Temple's bound by hand for the lowest S level of charges −3, −1, +10 with masses 3, 1, ∞

Particles 1, 2 and 3 have charges −3, −1, +10 and masses 3, 1, ∞, and move in continuous space. With ħ = 1,
H = p₁²/6 + p₂²/2 − 30/r₁ − 10/r₂ + 3/r₁₂,
where r₁ and r₂ are measured from particle 3.
The S sector has L = 0 and even parity. Its continuum starts at E∞ = −1350, the 1s energy of the pair (1, 3). Enclose its lowest level E₁ with a single exponential, relative to the binding energy B = E∞ − E₁.

Bounds are rounded outwards (lower ones down, upper ones up). Gaps and the final percentages come from the printed numbers.

The next level. Removing the positive term 3/r₁₂ lowers the first levels to −1400 (1s1s), −1362.5 (1s2s) and −1355.555… (1s3s). On 1s1s and 1s2s, r₁₂ has the matrix D ≈ [0.1512, −0.05562; −0.05562, 0.6003], and by Cauchy–Schwarz 1/r₁₂ is at least the operator that is D⁻¹ on them and 0 elsewhere (Bazley's projection). Adding 3D⁻¹ to their energies gives [−1379.459, 1.903; 1.903, −1357.326], with eigenvalues −1379.62 and −1357.16. 1s3s and the higher states stay put, so, rounding down, E₂ ≥ −1357.2. With no level in between, (H − E₁)(H + 1357.2) ≥ 0, which is Temple's E₁ ≥ ⟨H⟩ − σ²/(−1357.2 − ⟨H⟩) for a state with ⟨H⟩ < −1357.2 and variance σ².

An uncorrelated function. Take φ = exp(−90r₁ − 7r₂), with θᵢ the angle at particle i:
Hφ/φ = −1374.5 − 3/r₂ + 3/r₁₂.
Here ⟨1/r₂⟩ = 7 and ⟨1/r₁₂⟩ ≈ 6.930, so ⟨H⟩ ≈ −1374.500 − 21.000 + 20.790 = −1374.71. Also ⟨1/r₁₂²⟩ ≈ 93.63, ⟨1/r₂²⟩ = 98 and ⟨1/(r₂r₁₂)⟩ = 824670/9409. The covariances of 1/r₂ and 1/r₁₂ are
[49.0, 39.1; 39.1, 45.6].
Weighted by the coefficients in Hφ/φ, the diagonal gives 441 + 410 and the cross terms −704, so σ² ≈ 147. Subtracting 147/17.51 gives −1383.11 ≤ E₁ ≤ −1374.71.

A correlated function. Take φ = exp(−90r₁ − 7.5r₂ + 0.3r₁₂):
Hφ/φ = −1378.185 − 2.5/r₂ + 2.6/r₁₂ + 9 cos θ₁ + 2.25 cos θ₂.
Here ⟨1/r₂⟩ ≈ 7.203, ⟨1/r₁₂⟩ ≈ 7.121, ⟨cos θ₁⟩ ≈ 0.08245 and ⟨cos θ₂⟩ ≈ 0.9894, so ⟨H⟩ ≈ −1378.185 − 18.008 + 18.515 + 0.742 + 2.226 = −1374.71. The covariances of 1/r₂, 1/r₁₂, cos θ₁ and cos θ₂ are
[52.00, 41.15, 0.4572, −0.1939; 41.15, 47.96, −0.01526, −0.1831; 0.4572, −0.01526, 0.3318, −0.002035; −0.1939, −0.1831, −0.002035, 0.002314].
Weighted by the coefficients in Hφ/φ, the diagonal gives 325.0 + 324.2 + 26.9 + 0.01 and the cross terms −556.3, so σ² ≈ 119.8. Subtracting 119.8/17.51 gives −1381.56 ≤ E₁ ≤ −1374.71.

For scale, a separate calculation with 111 Hylleraas terms gives −1374.7389 ≤ E₁ ≤ −1374.7368, whose upper end gives B ≈ 24.7. These are several choices of exp(−αr₁ − βr₂ + γr₁₂), some tuned on a coarse grid:
choice | α, β, γ | E₁ ≤ | σ² | E₁ ≥ | gap/B
hydrogenic | 90, 10, 0 | −1370.57 | 799 | −1430.4 | 2.4
tuned for ⟨H⟩ at γ = 0 | 90, 7, 0 | −1374.71 | 147 | −1383.11 | 0.34
tuned for Temple at γ = 0 | 90, 7, 0 | −1374.71 | 147 | −1383.11 | 0.34
tuned for ⟨H⟩ | 90, 7, 0 | −1374.71 | 147 | −1383.11 | 0.34
tuned for Temple | 90, 7.5, 0.3 | −1374.71 | 119.8 | −1381.56 | 0.28
exact cusps | 90, 10, 2.25 | −1373.737 | 1497.6 | −1464.3 | 3.7

One more term, ψ = (1 + t f) exp(−90r₁ − 7.5r₂ + 0.3r₁₂), with t chosen for the lower bound:
f | t | E₁ ≤ | σ² | E₁ ≥ | gap/B
r₁₂² | −0.33 | −1374.685 | 111.65 | −1381.08 | 0.26
r₁r₂ cos θ₃ | 0.88 | −1374.71 | 106 | −1380.77 | 0.25
r₂² | 5.1 | −1373.29 | 111.2 | −1380.21 | 0.28
The table leaves out f = r₁₂, (r₁ − r₂)², r₁r₂, r₁, r₂ and (r₁₂ − r₂), each of which removes under 3% of the lower bound's error. For f = r₂², in Lehmann's form, E₁ ≥ −1357.2 + ‖(H + 1357.2)ψ‖²/⟨ψ|H + 1357.2|ψ⟩ ≈ −1357.2 − (426.4 + 38.68t + 1.747t²)/(17.51 + 2.082t + 0.03685t²), which at t = 5.1 is at least −1380.21.

Measured from −1374.7368, that function's upper bound is 5.9% of B higher and its lower bound 22% lower, against 102% without repulsion. Bazley's small matrix itself gives E₁ ≥ −1379.7, which is 20% lower, and so beats every Temple bound from these one- and two-term functions.